Freezing one spin at a time: a lower bound for a 12-site piece of the triangular lattice in the Hubbard model

The sites, with one orbital each, lie on a triangular grid:

 1   2       3   4
   5   6   7       8
         9  10  11
          12

The 17 nearest-neighbour bonds are 1–2, 3–4, 5–6–7, 9–10–11, 1–5, 2–5, 2–6, 3–7, 4–8, 6–9, 7–9, 7–10, 8–11, 9–12 and 10–12. The Hamiltonian is H = −t Σ hᵢⱼ + U Σ nᵢ↑nᵢ↓, where hᵢⱼ = Σσ (c†ᵢσ cⱼσ + h.c.) hops along a bond. Here t = 1 and U = 8, so energies are in units of t.

We bound E₀, the lowest energy of this finite lattice model with 10 electrons, from below using only 12×12 matrices.

Bounds are rounded outwards (lower ones down, upper ones up), unless marked “about”. Gaps and percentages come from the printed numbers.

The one-electron levels are −3.290, −2.366, −1.577, −1.126, −0.238, 0, 0.821, 1, 1.254, 1.428, 1.823 and 2.271, so 10 free electrons close a shell below a gap of 0.238. Minimizing the one-body part and the interaction separately gives about −17.19. From above, the best determinant found, which breaks spin symmetry with |n↑ − n↓| up to 0.94, gives −6.838 and a Lanczos vector of spin 0 over 627,264 determinants gives E₀ ≤ −9.049, a correlation energy of 2.211.

Every multiplet has a state with five electrons of each spin. Write H = H↑ + H↓, where H↑ has the up spins' one-body terms and half of the interaction. The down electrons don't move in H↑ (a Falicov–Kimball model), so its minimum is found by freezing them on five sites, raising those by 4, and filling the lowest five levels. H↓ has the same minimum. There are 792 patterns, in 582 symmetry classes, and all were bounded in interval arithmetic in 0.03 s. These are the lowest eight and the highest two. A bond is cut if just one of its ends holds a frozen electron.

frozen on | equivalent patterns | bonds cut | moving electrons there | energy ≥
{2, 4, 9, 11, 12} | 2 | 11 | 0.36 | −5.0871
{2, 5, 9, 11, 12} | 1 | 10 | 0.38 | −5.0787
{1, 2, 3, 8, 9} | 2 | 11 | 0.36 | −5.0524
{2, 4, 5, 9, 12} | 1 | 10 | 0.38 | −5.0464
{1, 2, 3, 6, 9} | 2 | 9 | 0.39 | −5.0235
{1, 2, 4, 7, 12} | 2 | 11 | 0.35 | −5.0136
{2, 7, 9, 11, 12} | 2 | 11 | 0.40 | −5.0085
{2, 4, 7, 11, 12} | 2 | 13 | 0.38 | −5.0078
{6, 7, 9, 10, 12} | 1 | 4 | 0.44 | −3.7112
{3, 4, 6, 8, 11} | 1 | 6 | 0.24 | −3.6971

With {2, 4, 9, 11, 12} frozen, the filled levels are −2.507, −1.615, −0.506, −0.425 and −0.034, and the next is 1.094. Before rounding, the filled levels add up to the table's first energy, so E₀ ≥ 2×(−5.0871) = −10.1742. That closes 86% of the distance from −17.19 to the upper bound and leaves 51% of the correlation energy.

Nothing yet makes the frozen and the moving electrons share one density, as the two spins do at Sᶻ = 0 in any multiplet. Adding Σ wᵢ(nᵢ↑ − nᵢ↓) to H↑ and subtracting it from H↓ leaves H unchanged, and keeps the halves mirror images. A moving electron now pays wᵢ and a frozen one −wᵢ. The table gives mean densities per spin and site for the pattern above, each rounded on its own, and tuned values of w, with w₁ = 0.

equivalent sites | frozen | moving | trial state | w
1 | 0 | 0.66 | 0.40 | 0
2, 5 | 1/2 | 0.26 | 0.35 | 0.08
3 | 0 | 0.77 | 0.48 | 0.1
4 | 1 | 0.08 | 0.49 | 0.1
6 | 0 | 0.68 | 0.40 | 0.15
7 | 0 | 0.45 | 0.40 | 0.12
8 | 0 | 0.90 | 0.49 | 0.12
9 | 1 | 0.09 | 0.35 | 0.06
10 | 0 | 0.74 | 0.39 | 0.12
11 | 1 | 0.08 | 0.48 | 0.12
12 | 1 | 0.05 | 0.44 | 0.01

lowest patterns now | bonds cut | filled levels' sum ≥ | Σw over the pattern | energy ≥
{2, 4, 7, 10, 11} | 11 | −4.4297 | 0.54 | −4.9697
{2, 4, 7, 11, 12} | 13 | −4.5383 | 0.43 | −4.9683
{2, 4, 9, 11, 12} | 11 | −4.5954 | 0.37 | −4.9654
{1, 2, 6, 8, 9} | 9 | −4.5515 | 0.41 | −4.9615
{1, 2, 3, 6, 10} | 11 | −4.5113 | 0.45 | −4.9613
{1, 3, 6, 8, 10} | 14 | −4.4706 | 0.49 | −4.9606

So E₀ ≥ 2×(−4.9697) = −9.9394, and the gap shrinks by 21%, to 40% of the correlation energy. For other U and electron numbers N the same steps give:

U | N | a lowest pattern at w = 0 | bonds cut | E₀ ≥ | with tuned w | E₀ ≤ (determinant)
−4 | 10 | {1, 3, 6, 8, 10} | 14 | −29.975 | −29.733 | −27.358
0.5 | 10 | {1, 2, 5, 9, 10} | 8 | −16.374 | −16.250 | −16.121
2 | 10 | {1, 2, 6, 9, 10} | 9 | −14.312 | −14.126 | −13.089
4 | 10 | {2, 5, 9, 11, 12} | 10 | −12.377 | −12.167 | −10.010
16 | 10 | {2, 4, 9, 11, 12} | 11 | −8.449 | −8.192 | −4.889
8 | 4 | {4, 8} | 2 | −11.248 | −10.010 | −8.753
8 | 6 | {3, 4, 12} | 4 | −13.128 | −12.319 | −9.875
8 | 8 | {1, 6, 9, 12} | 8 | −12.616 | −12.195 | −8.721
8 | 12 | {2, 3, 5, 8, 9, 10} | 14 | −6.354 | −5.936 | −3.440
8 | 14 | {1, 2, 5, 6, 7, 9, 10} | 4 | 4.985 | 6.362 | 9.444
8 | 16 | {3, 4, 6, 7, 8, 9, 10, 11} | 4 | 20.355 | 21.031 | 23.641